Bounds on the magnetization curve of the spin-1/2 Heisenberg antiferromagnet on a partly bond-decorated ruby lattice, J = (1, 1/2)

Spins 1/2 sit on the infinite ruby lattice with an extra site on each bond of one kind. Its 2D cell has twelve sites (A1 to A6, B1 to B6), and B2(1,0) is B2 shifted by (1,0) cells. Each cell's 18 bonds form two symmetry classes:
class 1, J₁ = 1: A1–A3, A1–A5, A2–A4, A2–A6, A3–A5, A4–A6 (original bonds, making triangles)
class 2, J₂ = 1/2: A1–B1, A1–B4, A2–B1, A2–B2, A3–B2(1,0), A3–B6, A4–B3, A4–B4(0,−1), A5–B3(1,0), A5–B5, A6–B5, A6–B6(0,−1) (making dodecagons)
H = Σ J Sᵢ·Sⱼ − h Σ Sᶻᵢ counts each bond once, with ħ = 1. Bound the ground-state energy per site e at every h ≥ 0, and the field h* at which all spins become polarized.

Decimal bounds and ranges are rounded outwards (lower ends down, upper ends up). Gaps and the trial energy's size come from the rounded bounds.

Let c₁, c₂ be the mean of ⟨S·S⟩ over each class, and m that of ⟨Sᶻ⟩, which by site letter is m = (1/2)m(A) + (1/2)m(B). Then e = (1/2)c₁ + (1/2)c₂ − hm. A piece with total spin T has Tᶻ ≤ T, so any rising line under its levels, plotted against T, is an operator inequality in Tᶻ. Averaged over the piece's symmetry copies, it holds for these means in any state. S₁, S₂, … are a piece's spins as listed, and a sum of spins shares its letter with its quantum number.

The bond A1–A3 has levels −3/4, 1/4 at T = 0, 1, so c₁ ≥ max[−3/4, 2m(A) − 3/4].
The bond A1–B1 likewise gives c₂ ≥ max[−3/4, m(A) + m(B) − 3/4].
(a) On the triangle {A1, A3, A5}, T = S₁+S₂+S₃ gives S₁·S₂ + S₁·S₃ + S₂·S₃ = (1/2)T(T+1) − 9/8. Its lowest level for each T is −3/4, 3/4 at T = 1/2, 3/2, and Tᶻ averages to 3m(A). So
  3c₁ ≥ max[−3/4, (9/2)m(A) − 3/2].
(b) On the two-arm star {A1, B1, B4}, K = S₂+S₃ and T = S₁+K give S₁·K = (1/2)T(T+1) − (1/2)K(K+1) − 3/8. Its lowest level for each T is −1, 1/2 at T = 1/2, 3/2, and Tᶻ averages to m(A) + 2m(B). So
  2c₂ ≥ max[−1, (3/2)m(A) + 3m(B) − 7/4].
(c) On the 5-site piece {A1, B1, B4, A3, A5}, K = S₄+S₅, L = S₂+S₃+K and T = S₁+L give 2S₁·L + S₄·S₅ = T(T+1) − L(L+1) + (1/2)K(K+1) − 3/2. Its lowest level for each T is −11/4, −11/4, 9/4 at T = 1/2, 3/2, 5/2, and Tᶻ averages to 3m(A) + 2m(B). So
  5c₁ + 4c₂ ≥ max[−11/4, 15m(A) + 10m(B) − 41/4].

Minimizing e under these, with c₁ ≤ 1/4, c₂ ≤ 1/4, |m(A)| ≤ 1/2 and |m(B)| ≤ 1/2, gives a broken line:
h | optimal c₁, c₂ | optimal m(A), m(B) | e ≥
0 to 1/5 | −3/20, −1/2 | 7/30, 1/60 | −13/40 − (1/8)h
1/5 to 1 | −1/4, −3/8 | 1/6, 5/24 | −5/16 − (3/16)h
1 to 3/2 | −1/4, −1/4 | 1/6, 1/3 | −1/4 − (1/4)h
3/2 to 9/4 | −1/4, 0 | 1/6, 1/2 | −1/8 − (1/3)h
above 9/4 | 1/4, 1/4 | 1/2, 1/2 | 1/4 − (1/2)h
As e is concave in h, and its slope is at least −1/2, only the corners need proof, each by a positive combination of the inequalities:
  h = 0: e = (1/10)c₂ + (1/10)(5c₁ + 4c₂) ≥ −1/20 − 11/40 = −13/40
  h = 1/5: e = (1/10)(c₂ − m(A) − m(B)) + (1/10)(5c₁ + 4c₂) ≥ −3/40 − 11/40 = −7/20
  h = 1: e = (1/2)(c₂ − m(A) − m(B)) + (1/2)c₁ ≥ −3/8 − 1/8 = −1/2
  h = 3/2: e = (1/4)c₁ + (1/8)(2c₁ − 3m(A)) + (1/8)(4c₂ − 3m(A) − 6m(B)) ≥ −1/16 − 1/8 − 7/16 = −5/8
  h = 9/4: e = (3/8)(−m(B)) + (1/4)(2c₁ − 3m(A)) + (1/8)(4c₂ − 3m(A) − 6m(B)) ≥ −3/16 − 1/4 − 7/16 = −7/8

Trial states give upper bounds. In the cone state the spins have azimuth 0° at A1, 0° at A2, 120° at A3, 120° at A4, 240° at A5, 240° at A6, 180° at B1, 180° at B2, 300° at B3, 180° at B4, 60° at B5, 300° at B6, advancing by 120° and 240° per cell along the axes, and one polar angle θ. So e ≤ −(3/16) sin²θ + (1/4) cos²θ − (1/2)h cos θ, which is least at cos θ = (4/7)h, up to 1.
State 1 has each class-1 triangle at its lowest level with T = Tᶻ = 1/2, shared equally by its sites, and the other spins up: c₁ = −1/4, c₂ = 1/12 and m = 1/3, so e ≤ −1/12 − (1/3)h.
State 2 has all spins up: c₁ = 1/4, c₂ = 1/4 and m = 1/2, so e ≤ 1/4 − (1/2)h.

The pieces are added one at a time below. Gaps are relative to 0.187, the size of the trial energy at h = 0. The last column is what the inequalities allow once e is at most the trial energy, before that is rounded.
h | e ≥ from bonds | with (a) | with (b) | with (c) | e ≤ | gap | m over its saturated value
0 | −0.750 | −0.500 | −0.375 | −0.325 | −0.187 (cone) | 74% | ≤ 0.59
0.5 | −0.750 | −0.500 | −0.438 | −0.407 | −0.250 (state 1) | 84% | ≤ 0.72
1 | −0.750 | −0.500 | −0.500 | −0.500 | −0.416 (state 1) | 45% | 0.18 to 0.74
1.5 | −0.875 | −0.667 | −0.625 | −0.625 | −0.583 (state 1) | 22% | 0.35 to 0.78
2 | −1.000 | −0.834 | −0.792 | −0.792 | −0.750 (state 2) | 22% | 0.50 to 1.00

Above h = 9/4 the lower bound equals the polarized state's energy, so h* ≤ 9/4. The cone is lower than that state up to h = 7/4. Small tilts εu, with u = 8, 4, −4, 4, −4, −8, −2, −1, −1, −2, 2, 2 on A1, A2, A3, A4, A5, A6, B1, B2, B3, B4, B5, B6 and reversed with each step along the first axis, do better. As Σ(uᵢ − uⱼ)² is 576 and 644 by class, they change a cell's energy by ε²/2 times hΣSᵢuᵢ² − ΣJSᵢSⱼ(uᵢ − uⱼ)² = 105h − 449/2, which is negative for h < 449/210. So 2.138 ≤ h* ≤ 2.250.